Closed walks for free fermions on a graph of six sites and seven bonds

Each site has one fermion mode, and the number of particles is free. Enclose the lowest eigenvalue E₀ of
  (a) H = (−c₁†c₂ − c₁†c₃ − 3c₂†c₃ − 2c₂†c₄ − 2c₃†c₄ − 3c₄†c₅ − 3c₄†c₆ + h.c.)
  (b) H = (−3c₁†c₂ − 3c₁†c₃ − 3c₂†c₃ − 2c₂†c₄ − 2c₃†c₄ − c₄†c₅ − c₄†c₆ + h.c.) + c₁†c₁ + c₂†c₂ + c₃†c₃ + c₄†c₄ + c₅†c₅ + c₆†c₆
  (c) H = (−2c₁†c₂ − 2c₁†c₃ − 2c₂†c₃ − c₂†c₄ − c₃†c₄ − c₄†c₅ − c₄†c₆ + h.c.)

Bounds, including intermediate ones, are rounded outwards (lower ones down, upper ones up). Percentages come from the rounded numbers as printed.

(a) Let T be the one-particle matrix. Filling its negative levels gives E₀ = (tr T − S)/2, with S = tr |T|. S is bounded through the traces of powers of T, which are sums over closed walks. Here tr T = 0. Applied to each site's unit vector, T, T² and T³ give
  site 1: (0, −1, −1, 0, 0, 0), (2, 3, 3, 4, 0, 0), (−6, −19, −19, −12, −12, −12)
  site 2 (and 3, in another order): (−1, 0, −3, −2, 0, 0), (3, 14, 5, 6, 6, 6), (−19, −30, −57, −74, −18, −18)
  site 4: (0, −2, −2, 0, −3, −3), (4, 6, 6, 26, 0, 0), (−12, −74, −74, −24, −78, −78)
  site 5 (and 6): (0, 0, 0, −3, 0, 0), (0, 6, 6, 0, 9, 9), (−12, −18, −18, −78, 0, 0)
Their squared norms add up to tr T² = 2 + 2·14 + 26 + 2·9 = 74, tr T⁴ = 38 + 2·338 + 764 + 2·234 = 1946 and tr T⁶ = 1190 + 2·10634 + 23840 + 2·6876 = 60050. By Hölder's inequality, √((tr T²)³/tr T⁴) ≤ S ≤ √(n tr T²) for n sites. That is √(74³/1946) ≤ S ≤ √(6·74), or 14.4303 ≤ S ≤ 21.0714.

By the rows' sums of absolute values, every level has a size x between 0 and 10. Sum over the levels a polynomial that is nonnegative there, and whose only odd power is x:
  (x − 3)²(10 − x)(x + 16) = −x⁴ + 187x² − 1014x + 1440, so S ≤ (−1946 + 187·74 + 1440·6)/1014 = 3422/169 ≤ 20.2486
  (x² − 8x + 12)²(x² + 16x + 76) = x⁶ − 92x⁴ + 3760x² − 12288x + 10944, so S ≤ (60050 − 92·1946 + 3760·74 + 10944·6)/12288 ≤ 18.3042
  x(x − 5)²(10 − x)(2x² + 40x + 225) = −2x⁶ + 325x⁴ − 18125x² + 56250x, so S ≥ (2·60050 − 325·1946 + 18125·74)/56250 = 14.736
Finally, E₀ = −S/2.

Hence −9.1521 ≤ E₀ ≤ −7.368, a gap of 24% of the upper bound's depth below the spectrum's mean (at 0). Numerically (uncertified) E₀ ≈ −8.3478, so the upper bound has 55% of the slack.

(b) Here tr T = 6. Applied to each site's unit vector, T, T² and T³ give
  site 1: (1, −3, −3, 0, 0, 0), (19, 3, 3, 12, 0, 0), (1, −87, −87, 0, −12, −12)
  site 2 (and 3): (−3, 1, −3, −2, 0, 0), (3, 23, 7, 2, 2, 2), (−87, −11, −75, −62, 0, 0)
  site 4: (0, −2, −2, 1, −1, −1), (12, 2, 2, 11, −2, −2), (0, −62, −62, 7, −13, −13)
  site 5 (and 6): (0, 0, 0, −1, 1, 0), (0, 2, 2, −2, 2, 1), (−12, 0, 0, −13, 4, 3)
So tr T² = 19 + 2·23 + 11 + 2·2 = 80, tr T⁴ = 523 + 2·599 + 281 + 2·17 = 2036 and tr T⁶ = 15427 + 2·17159 + 8075 + 2·338 = 58496. By Hölder's inequality, √(80³/2036) ≤ S ≤ √(6·80), or 15.8579 ≤ S ≤ 21.9090.

Now x ≤ 9:
  (2x − 7)²(9 − x)(x + 16) = −4x⁴ + 723x² − 4375x + 7056, so S ≤ (−4·2036 + 723·80 + 7056·6)/4375 ≤ 21.0359
  (x² − 7x + 9)²(x² + 14x + 58) = x⁶ − 71x⁴ + 2203x² − 6174x + 4698, so S ≤ (58496 − 71·2036 + 2203·80 + 4698·6)/6174 = 6576/343 ≤ 19.1721
Finally, E₀ = (6 − S)/2.

Hence −6.5861 ≤ E₀ ≤ −4.9289, a gap of 21% of the upper bound's depth below the spectrum's mean (at 3). Numerically E₀ ≈ −6.0451, so the upper bound has 67% of the slack.

(c) Here tr T = 0. Applied to each site's unit vector, T, T² and T³ give
  site 1: (0, −2, −2, 0, 0, 0), (8, 4, 4, 4, 0, 0), (−16, −28, −28, −8, −4, −4)
  site 2 (and 3): (−2, 0, −2, −1, 0, 0), (4, 9, 5, 2, 1, 1), (−28, −20, −28, −16, −2, −2)
  site 4: (0, −1, −1, 0, −1, −1), (4, 2, 2, 4, 0, 0), (−8, −16, −16, −4, −4, −4)
  site 5 (and 6): (0, 0, 0, −1, 0, 0), (0, 1, 1, 0, 1, 1), (−4, −2, −2, −4, 0, 0)
So tr T² = 8 + 2·9 + 4 + 2 = 32, tr T⁴ = 112 + 2·128 + 40 + 2·4 = 416 and tr T⁶ = 1920 + 2·2232 + 624 + 2·40 = 7088. By Hölder's inequality, √(32³/416) ≤ S ≤ √(6·32), or 8.8752 ≤ S ≤ 13.8565.

Now x ≤ 5:
  (x − 2)²(5 − x)(x + 9) = −x⁴ + 57x² − 196x + 180, so S ≤ (−416 + 57·32 + 180·6)/196 = 622/49 ≤ 12.6939
  (x² − 6x + 7)²(x² + 12x + 43) = x⁶ − 51x⁴ + 1191x² − 3024x + 2107, so S ≤ (7088 − 51·416 + 1191·32 + 2107·6)/3024 ≤ 12.1118
  x(x − 3)²(5 − x)(11x² + 121x + 384) = −11x⁶ + 518x⁴ − 9531x² + 17280x, so S ≥ (11·7088 − 518·416 + 9531·32)/17280 = 1163/120 ≥ 9.6916
Finally, E₀ = −S/2.

Hence −6.0559 ≤ E₀ ≤ −4.8458, a gap of 25% of the upper bound's depth below the spectrum's mean (at 0). Numerically E₀ ≈ −5.6302, so the upper bound has 65% of the slack.